The size of the ground state of a linear potential with an exponential centre, from energies alone

In the continuum in three dimensions, H = −∇² + V(r) (ħ = 1, mass ½), with V(r) = r − 10e^(−r). Without its wavefunction, bound the ground state's kinetic energy ⟨T⟩, ⟨r²⟩, ⟨1/r⟩, the probability P of r < 1.5, and the polarizability α, defined by the second-order shift −½αF² under a potential Fz. Each gap is relative to the middle of its interval.

Bounds are rounded outwards (lower ones down, upper ones up), and the least transition energy Δ is rounded down. Gaps and other percentages come from the printed numbers.

Validated node counts give −1.17084 < E < −1.170839 for the ground state, and put the lowest p level above 1.448687. So every dipole transition costs at least Δ = 2.61952. The Thomas–Reiche–Kuhn sum Σ(Eₙ − E)|⟨n|z|0⟩|² = 1 then gives ⟨r²⟩ ≤ 3/Δ ≤ 1.1453 and ⟨T⟩ ≥ 3Δ/4 ≥ 1.9646 (Bertlmann–Martin).

For any f, the ground-state energy E(δ) of H + δf is concave in δ, with slope ⟨f⟩ at 0. So ⟨f⟩ lies between (E(δ) − E)/δ and (E − E(−δ))/δ, which need only lower bounds on E(±δ) and the upper bound on E. A numerical wavefunction was used to choose the size of δ, but any δ gives valid bounds.

For f = T, which changes the mass:
δ | E(δ) above | lower | E(−δ) above | upper | gap
0.1 | −0.9678 | 2.03 | −1.3929 | 2.23 | 9.4%
0.02 | −1.128812 | 2.101 | −1.213623 | 2.140 | 1.8%
0.004 | −1.162375 | 2.1160 | −1.179335 | 2.1240 | 0.38%

For f = r², H − δf is unbounded below, which gives no upper bound:
δ | E(δ) above | lower
0.2 | −0.95981 | 1.055
0.04 | −1.126991 | 1.096
0.008 | −1.161995 | 1.1055

For f = 1/r:
δ | E(δ) above | lower | E(−δ) above | upper | gap
0.2 | −0.89412 | 1.383 | −1.45666 | 1.430 | 3.3%
0.04 | −1.114778 | 1.4015 | −1.227265 | 1.4107 | 0.65%
0.008 | −1.159598 | 1.4051 | −1.182096 | 1.4072 | 0.15%

For P, f is 1 inside r = 1.5 and 0 outside:
δ | E(δ) above | lower | E(−δ) above | upper | gap
0.2 | −0.995345 | 0.8774 | −1.347831 | 0.8850 | 0.86%
0.04 | −1.135616 | 0.8805 | −1.206123 | 0.8821 | 0.18%
0.008 | −1.163790 | 0.88112 | −1.177892 | 0.88163 | 0.058%

From ⟨T⟩ ≤ 2.124, Heisenberg's inequality gives ⟨r²⟩ ≥ 2.25/⟨T⟩ ≥ 1.0593, and its Coulomb version gives ⟨1/r⟩ ≤ √⟨T⟩ ≤ 1.4574. The first is exact for a Gaussian and the second for an exponential. At the uncertified true values, ⟨T⟩ ≈ 2.1201, ⟨r²⟩ ≈ 1.1080 and ⟨1/r⟩ ≈ 1.4061, these two inequalities miss by 4.2% and 3.6%, while the sum rule misses ⟨r²⟩ by 3.4% and ⟨T⟩ by 7.3%.

Altogether 1.1055 ≤ ⟨r²⟩ ≤ 1.1453. Since α = 2Σ|⟨n|z|0⟩|²/(Eₙ − E), Cauchy–Schwarz with the sum rule gives α ≥ ⟨r²⟩²/4.5 ≥ 0.271 (Kirkwood), and replacing each denominator by Δ gives α ≤ 2⟨r²⟩/(3Δ) ≤ 0.292.

The same steps for other parameters, each with its own small δ:
- V = r − 10e^(−3r) has Δ = 1.5092 and 1.131 ≤ ⟨T⟩ ≤ 1.326, so 1.696 ≤ ⟨r²⟩ ≤ 1.988, which miss the uncertified 1.8757 by 9.6% and 6.0%. Concavity gives ⟨r²⟩ ≥ 1.868, so 0.775 ≤ α ≤ 0.879.
- V = r − 2e^(−r) has Δ = 1.2877 and 0.9657 ≤ ⟨T⟩ ≤ 1.005, so 2.238 ≤ ⟨r²⟩ ≤ 2.33, which miss the uncertified 2.2959 by 2.5% and 1.5%. Concavity gives ⟨r²⟩ ≥ 2.291, so 1.16 ≤ α ≤ 1.21.
- V = r − 2e^(−3r) has Δ = 1.0944 and 0.8208 ≤ ⟨T⟩ ≤ 0.8486, so 2.651 ≤ ⟨r²⟩ ≤ 2.742, which miss the uncertified 2.7108 by 2.2% and 1.2%. Concavity gives ⟨r²⟩ ≥ 2.704, so 1.62 ≤ α ≤ 1.68.